Boundary terms in a cluster bound for the ionic Hubbard model on a chain with triangles, 8-rings and five sites per cell at n = 1

Spin-½ electrons move on an infinite one-dimensional lattice with sites A, B, C, D and E in each cell. Each cell's bonds, with the far end's cell offset in brackets, are of four types:
  α: A–E, E–A(1)
  β: B–D
  γ: B–E, D–E
  δ: C–B(1), D–C(1)
Coordination numbers are 2 for A and C, 3 for B and D, and 4 for E.

  H = −Σ_bonds t T_ij + Σ_sites [U d_i + ε n_i],

with T_ij = Σ_σ (c†_iσ c_jσ + h.c.), n_i = n_i↑ + n_i↓ and d_i = n_i↑ n_i↓. Here t = 1 and U = 4; ε = −2 on A; ε = 2 on B, C, D and E. There is n = 1 electron per site, and e is the ground-state energy per site.

Take the cluster B0 D0 E0 A1 C1 E1, with sites numbered 1 to 6 in that order. Sites are named by position, so B1 is site B of cell 1. Which equalities between the means of equivalent operators raise its lower bound on e most, starting from equal weights?

Bounds are rounded outwards (lower ones down, upper ones up). Gaps and percentages come from the printed numbers.

Averaging a ground state over the lattice's symmetries keeps its energy and gives equivalent terms equal means. The equivalent sites are B ~ D. So if a cluster operator h has the same total coefficient, for each type of term, as one cell of H − μ Σ n_i, then 5e − 5μ = ⟨h⟩, which is at least the lowest level λ of h over all sectors of particle number and Sᶻ. Each bound has its own best μ, and a cluster's means refer to a mixture of the lowest states of h with the right density. The cluster has the bonds α 34 46, β 12, γ 13 23, δ 25. Equal weights give
  h = −(T_12 + T_13 + T_23 + T_34 + T_46) − 2 T_25 + 4(d_1 + d_2 + d_4 + d_5) + 2(d_3 + d_6) − 2 n_4 + 2(n_1 + n_2 + n_5) + (n_3 + n_6) − μ[(n_1 + n_2 + n_4 + n_5) + 0.5(n_3 + n_6)],
and e ≥ −0.0203 at μ ≈ 2.78. The largest sector has 400 states. Some of the means that should agree are (uncertified)
  d_1 0.055, d_2 0.144;
  n_1 0.813, n_2 0.948;
  d_3 0.109, d_6 0.035;
  n_3 0.829, n_6 0.663;
  T_34 0.851, T_46 1.323;
  T_13 1.296, T_23 0.571.

Upper bounds come from trial states. Uncorrelated sites, filled at random so as to minimize just the on-site terms, have energy 1.2. A Hartree–Fock state in a doubled cell (local spins up to 0.39, hardly any net spin) gives e ≤ 0.3577. Matrix-product states of bond dimension 16, 40 and 100 give e ≤ 0.3006, 0.2664 and 0.2537. A gap is the distance from a lower bound to 0.2537, relative to the energy 1.2 − 0.2537 = 0.9463 gained over the uncorrelated sites.

If operators F and G are equivalent in the lattice, a multiple of F − G may be added to h, and the best one forces ⟨F⟩ = ⟨G⟩. We write S_i for the spin at i, X_ij = Σ_σ (c†_iσ c_jσ + h.c.) n_i,−σ, Y_ij = Σ_σ (c†_iσ c_jσ + h.c.)(n_i,−σ − n_j,−σ)², S_ij = ½ c†_i σ c_j + h.c. (σ being the Pauli matrices) and R_kij = c†_k↑ c†_k↓ (c_i↓ c_j↑ + c_j↓ c_i↑) + h.c. For the five types of operator whose means disagree most, among simple ones on up to three orbitals, imposing just the most violated relation gives
  n_2 T_13 − n_1 T_23, with mean 0.858: e ≥ 0.0149;
  T_13 − T_23, with mean 0.725: e ≥ 0.0142;
  Y_13 − Y_23, with mean 0.647: e ≥ 0.0097;
  Y_46 − Y_34, with mean 0.574: e ≥ −0.0104;
  n_3 T_46 − n_6 T_34, with mean 0.519: e ≥ −0.0121.
Each step below makes such trials and keeps the best, reoptimizing all coefficients. An arrow is a translation, and ~ another symmetry.
step | F | G | their sites | ⟨F⟩, ⟨G⟩ before | both after | lower bound | its rise as a share of the starting gap
1 | n_2 T_13 | n_1 T_23 | D0 B0 E0 ~ B0 D0 E0 | 1.156, 0.298 | 0.681 | 0.0149 | 13%
2 | S_2·S_3 | S_1·S_3 | D0 E0 ~ B0 E0 | −0.085, −0.247 | −0.107 | 0.0225 | 2.8%
3 | n_1 d_2 | n_2 d_1 | B0 D0 ~ D0 B0 | 0.099, 0.020 | 0.062 | 0.0451 | 8.2%
4 | X_13 | X_23 | B0 E0 ~ D0 E0 | 0.405, 0.312 | 0.341 | 0.0491 | 1.5%
5 | n_4 d_3 | n_4 d_6 | A1 E0 ~ A1 E1 | 0.098, 0.031 | 0.064 | 0.0546 | 2.0%
6 | n_6 | n_3 | E1 → E0 | 0.809, 0.642 | 0.686 | 0.0592 | 1.7%
7 | X_46 | X_43 | A1 E1 ~ A1 E0 | 0.988, 0.790 | 0.885 | 0.0617 | 0.9%
8 | n_1 | n_2 | B0 ~ D0 | 0.901, 0.864 | 0.878 | 0.0634 | 0.6%
9 | d_2 | d_1 | D0 ~ B0 | 0.107, 0.086 | 0.099 | 0.0686 | 1.9%
10 | T_13 | T_23 | B0 E0 ~ D0 E0 | 0.885, 0.851 | 0.871 | 0.0701 | 0.5%
11 | S_1·S_23 | S_2·S_13 | B0 D0 E0 ~ D0 B0 E0 | −0.166, −0.202 | −0.184 | 0.0716 | 0.5%
12 | Y_23 | Y_13 | D0 E0 ~ B0 E0 | 0.502, 0.468 | 0.492 | 0.0724 | 0.3%
13 | X_12 | X_21 | B0 D0 ~ D0 B0 | 0.324, 0.312 | 0.314 | 0.0725 | 0.04%
14 | d_3 T_46 | d_6 T_34 | E0 A1 E1 ~ E1 E0 A1 | 0.071, 0.064 | 0.069 | 0.0727 | 0.1%
15 | R_213 | R_123 | D0 B0 E0 ~ B0 D0 E0 | 0.152, 0.143 | 0.148 | 0.0727 | 0%

At step 3 the largest mismatch, 0.105 between Y_46 and Y_34, would have gained 0.0003, against 0.0226 for the one kept. Steps 1, 2, 3, 4, 5, 7, 11, 12, 13, 14 and 15 bring in operators that h did not contain. Rounded to three decimals, the final certificate, at μ = 3.22, adds to h
  0.025(n_2 T_13 − n_1 T_23) + 0.009(S_2·S_3 − S_1·S_3) − 0.067(n_1 d_2 − n_2 d_1) + 0.126(X_13 − X_23) + 0.986(n_4 d_3 − n_4 d_6) + 0.341(n_6 − n_3) + 0.123(X_46 − X_43) + 0.949(n_1 − n_2) + 3.982(d_2 − d_1) + 0.809(T_13 − T_23) + 0.446(S_1·S_23 − S_2·S_13) + 0.239(Y_23 − Y_13) + 0.181(X_12 − X_21) + 0.195(d_3 T_46 − d_6 T_34) + 0.084(R_213 − R_123).
With 0, 1, 2, … electrons the lowest levels are about 0.00, −5.70, −10.36, −13.23, −15.35, −15.736, −15.736, −15.736, −15.732, −15.03, −12.57, −7.80, −0.20. The proved minimum gives e ≥ [−15.7362 + 3.22 × 5]/5 ≥ 0.0727.

Optimizing the weights of H's terms imposes 6 relations and gives 0.0657. Whole families, with P_ij = c†_i↑ c†_i↓ c_j↓ c_j↑ + h.c., add to that:
family | more relations | lower bound | share of that gap closed
+ X_ij | 6 | 0.0708 | 2.7%
+ n_i d_j | 6 | 0.0695 | 2.0%
+ Y_ij | 2 | 0.0689 | 1.7%
+ S_k·S_ij | 2 | 0.0687 | 1.6%
+ S_i·S_j | 2 | 0.0683 | 1.4%
+ d_i d_j | 2 | 0.0677 | 1.1%
+ R_kij | 2 | 0.0674 | 0.9%
+ n_i n_j | 2 | 0.0669 | 0.6%
+ d_k T_ij | 2 | 0.0668 | 0.6%
+ n_k S_i·S_j | 2 | 0.0663 | 0.3%
+ d_k S_i·S_j | 2 | 0.0662 | 0.3%
+ P_ij | 2 | 0.0659 | 0.1%
+ the families on up to two orbitals together | 22 | 0.0715 | 3.1%
+ the families on up to three orbitals together | 34 | 0.0733 | 4.0%
The first eight families' largest mismatches at the optimized weights are X_12 0.377 against X_21 0.309; n_3 d_4 0.335 against n_6 d_4 0.319; Y_23 0.509 against Y_13 0.445; S_1·S_23 −0.162 against S_2·S_13 −0.211; S_1·S_3 −0.089 against S_2·S_3 −0.131; d_3 d_4 0.019 against d_4 d_6 0.005; R_346 −0.053 against R_634 −0.095; n_3 n_4 1.028 against n_4 n_6 1.012.
The family n_k T_ij, with two relations, gains next to nothing alone and has no row. The last row took 2 s from a warm start, and the 15 chosen relations reach 99.4% of its gain over their starting point.

The gap 0.1804 of the best bound splits among the terms of H by the difference of their uncertified means:
term | coefficient per site | mean in the bound | in the best trial state | part of the gap
d_i on A | 0.8 | 0.5999 | 0.7376 | 0.110
n_i on A | −0.4 | 1.5830 | 1.7310 | −0.059
d_i on B and D | 1.6 | 0.1011 | 0.0799 | −0.034
n_i on B and D | 0.8 | 0.8775 | 0.8239 | −0.043
d_i on C | 0.8 | 0.1036 | 0.0515 | −0.042
n_i on C | 0.4 | 0.9568 | 0.9118 | −0.018
d_i on E | 0.8 | 0.0641 | 0.0711 | 0.006
n_i on E | 0.4 | 0.7052 | 0.7094 | 0.002
T_ij on α bonds | −0.4 | 1.0385 | 0.7750 | 0.105
T_ij on β bonds | −0.2 | 0.7419 | 1.0414 | −0.060
T_ij on γ bonds | −0.4 | 0.8730 | 0.9215 | −0.019
T_ij on δ bonds | −0.4 | 1.3073 | 0.7267 | 0.232

Result: 0.0733 ≤ e ≤ 0.2537, a gap of 19%. The lower bound comes from adding the families on up to three orbitals together, by a separate certificate that is not shown. The best mean-field energy found, 0.3577, is too high by 0.1040 to 0.2844.